Delsarte–Yudin bounds for 93 particles on the sphere S² with the image-screened repulsion 1/r − 1/√(r² + 0.04)

N = 93 classical particles lie on the unit sphere in ℝ³, and r is the chord between two. The energy E sums 1/r − 1/√(r² + 0.04) over all 4278 pairs, and E₀ is its minimum.

Bounds are rounded outwards (lower ones down, upper ones up). Gaps come from the printed bounds.

Write 1/r − 1/√(r² + 0.04) as f(t), with t = x·y = 1 − r²/2. The zonal polynomials of S² are P₁ = t, P₂ = (3t² − 1)/2, P₃ = (5t³ − 3t)/2, P₄ = (35t⁴ − 30t² + 3)/8, P₅ = (63t⁵ − 70t³ + 15t)/8, P₆ = (231t⁶ − 315t⁴ + 105t² − 5)/16, … By the addition theorem, each structure factor S_k = 1 + (2/93) Σ_pairs P_k(t) is a sum of squares. For h = Σ c_k P_k,
E = 4324.5 c₀ − 46.5 h(1) + Σ_pairs (f − h) + 46.5 Σ_(k≥1) c_k S_k,
so E₀ ≥ 4324.5 c₀ − 46.5 h(1) if h ≤ f and c₁, c₂, … ≥ 0.

Where should h touch f? The uniform moments are ⟨t^j⟩ = 0, 1/3, 0, 1/5, 0, 1/7, 0, 1/9, 0, … If S₁ to S_m vanished, a particle's 92 partners would have Σ t^j = 93⟨t^j⟩ − 1 = −1, 30, −1, 88/5, −1, 86/7, −1, 28/3, −1, … up to j = m. Rule m, the Gauss or Radau quadrature for these sums, puts w partners at each root t of a polynomial. As f's derivatives are nonnegative, its Hermite interpolant there is an h ≤ f. Each has c_k ≥ 0, and proves E₀ ≥ 46.5 Σ w f. The last column is the rule's own 1 + Σ w P_(m+1)(t), which no real configuration can make negative. The table skips some m, and its entries are calculated from the unrounded t and w.
m | polynomial | t (w) | f(t) | lower bound | S_(m+1)
1 | 92t + 1 | −0.011 (92) | 0.006856 | 29.3 | −45
2 | (t + 1)(91t − 29) | −1 (22.99), 0.319 (69.01) | 0.002481, 0.01230 | 42.1 | −49
3 | 89t² + 2t − 29 | −0.582 (45.97), 0.560 (46.03) | 0.003520, 0.02341 | 57.6 | −34
4 | (t + 1)(145t² − 54t − 29) | −1 (10.21), −0.298 (47.11), 0.671 (34.68) | 0.002481, 0.004726, 0.03579 | 69.2 | −36
5 | 140t³ + 5t² − 82t − 1 | −0.777 (25.52), −0.012 (40.84), 0.754 (25.65) | 0.002959, 0.006842, 0.05459 | 81.6 | −28
7 | 2695t⁴ + 140t³ − 2250t² − 60t + 219 | −0.863 (15.96), −0.349 (29.92), 0.322 (29.94), 0.838 (16.19) | 0.002759, 0.004464, 0.01239, 0.09931 | 100.2 | −24
12 | degree 7 | −1 (1.86), −0.857 (10.88), −0.549 (17.33), −0.137 (20.35), 0.298 (19.37), 0.669 (14.66), 0.910 (7.57) | 0.002481, 0.002772, 0.003634, 0.005759, 0.01176, 0.03558, 0.2265 | 124.59 | −17
16 | degree 9 | −1 (1.06), −0.918 (6.35), …, 0.490 (13.4), 0.746 (10.23), 0.922 (6.02) | 0.002481, 0.002642, …, 0.01884, 0.05213, 0.2731 | 128.524 | −2.9
17 | degree 9 | −0.977 (2.78), −0.875 (6.69), …, 0.495 (13.15), 0.747 (10.12), 0.922 (6) | 0.002525, 0.002732, …, 0.01911, 0.05252, 0.2737 | 128.558 | 11
At m = 18, the rule has a root outside (−1, 1). Rule 17 has S₁₉ = 14, S₂₀ = −10, S₂₁ = −1.7, S₂₂ = 1.2, S₂₃ = −1.5.

For an explicit h of degree 5, round the nodes to −0.8, −0.8, 0, 0, 0.8, 0.8 (doubled where h is tangent). Calculated unrounded and shown to 4 decimals, f's divided differences are
order 0: 0.0029, 0.0029, 0.007, 0.007, 0.0736, 0.0736
order 1: 0.0024, 0.0051, 0.0103, 0.0833, 0.5266
order 2: 0.0033, 0.0066, 0.0912, 0.5541
order 3: 0.0041, 0.0529, 0.5787
order 4: 0.0305, 0.3287
order 5: 0.1864
h = 0.0029 + 0.0024(t + 0.8) + 0.0033(t + 0.8)² + 0.0041(t + 0.8)²t + 0.0305(t + 0.8)²t² + 0.1864(t + 0.8)²t²(t − 0.8)
= 0.007 + 0.0103t − 0.0661t² − 0.0664t³ + 0.1796t⁴ + 0.1864t⁵
= 0.0209 + 0.0504 P₁ + 0.0586 P₂ + 0.0563 P₃ + 0.041 P₄ + 0.0237 P₅.
Here f − h = (t + 0.8)²t²(t − 0.8)² f⁽⁶⁾(ξ)/720 ≥ 0, h(1) = 0.251 and E₀ ≥ 78.

Rule 17 violates S₂₀ ≥ 0. Linear programs go further, with h ≤ f proved in interval arithmetic.
degree | k > 17 held at S_k ≈ 0 | nearest shells t (w) with w ≥ 0.01, uncertified | lower bound | next S_k ≤ −0.002 (k ≤ 44) | seconds
20 | 20 | 0.496 (13.08), 0.747 (10.1), 0.922 (6) | 128.563 | S₂₁ = −12 | 0.09
21 | 20, 21 | 0.499 (12.87), 0.748 (10.06), 0.922 (5.99) | 128.573 | S₂₂ = −10 | 0.1
22 | 20, 21, 22 | 0.506 (12.13), 0.749 (9.96), 0.922 (5.98) | 128.589 | S₂₃ = −7.1 | 0.08
23 | 20, 21, 22, 23 | 0.525 (9.78), 0.75 (9.8), 0.922 (5.97) | 128.605 | S₂₄ = −6.3 | 0.1
44 | 19, 20, 21, 22, 23, 24, 25, 26, 27, 28, 29, 33, 34, 35, 38, 39, 40, 41, 42, 43, 44 | 0.704 (5.35), 0.775 (5.56), 0.923 (5.85) | 128.734 | – | 0.2

The best of 1000 numerical descents has, numerically, the point group C2, 47 kinds of site and the Delaunay coordinations 5 (×12), 6 (×81), with t from −1 to 0.935. Its verified energy gives 128.734 ≤ E₀ ≤ 129.240. Relative to the upper bound, the gap is 77% at degree 1, 67% at 2, 55% at 3, 46% at 4, 37% at 5, 22% at 7, 3.6% at 12, 0.55% at 16, 0.53% at 17, 0.52% at 20, 0.52% at 21, 0.50% at 22, 0.49% at 23 and 0.39% at 44.

Of the remaining gap of 0.506, Σ (f − h) supplies 51.2% (all shares are uncertified, and from unrounded values). Here the trial's pairs are assigned to the relaxed optimum's nearest shell in t, for the first 7 of 20:
r | partners, relaxed | partners, trial | share of gap
0.392 | 5.85 | 5.91 | 47.3%
0.672 | 5.56 | 5.68 | 2.8%
0.769 | 5.35 | 5.48 | 0.4%
0.997 | 9.53 | 6.88 | 0.1%
1.058 | 1.06 | 3.89 | under 0.1%
1.121 | 4.01 | 4.24 | under 0.1%
1.276 | 8.24 | 5.76 | under 0.1%
The S_k supply 48.8%, with 25.3% from those that the next table leaves out. Forbidding P_k at degree 44 adds the last column to the relative gap. A 0 means zero within the solvers' tolerance.
k | c_k | relaxed S_k | trial S_k | share of gap | loss
1 | 0.105 | 0 | 3.5×10⁻⁸ | under 0.1% | 88%
2 | 0.140 | 0 | 0.00018 | 0.2% | 73%
13 | 0.0142 | 0 | 0.035 | 4.6% | 2.7%
15 | 0.00324 | 0 | 0.020 | 0.6% | 0.68%
16 | 0.000925 | 0 | 0.36 | 3.1% | 0.12%
17 | 0 | 2.2 | 5.0 | 0% | 0
18 | 0 | 13 | 7.2 | 0% | 0
19 | 0.000420 | 0 | 1.2 | 4.7% | 0.016%
20 | 0.000967 | 0 | 0.34 | 3.0% | 0.075%
21 | 0.00138 | 0 | 0.58 | 7.3% | 0.067%

No slack term can exceed the gap, so a ground state has every r ≥ 0.2 (by interval bounds on the last f − h; the trial's least is 0.360) and S₁ ≤ 0.506/(46.5c₁) ≤ 0.11, or |Σx| ≤ 3.2.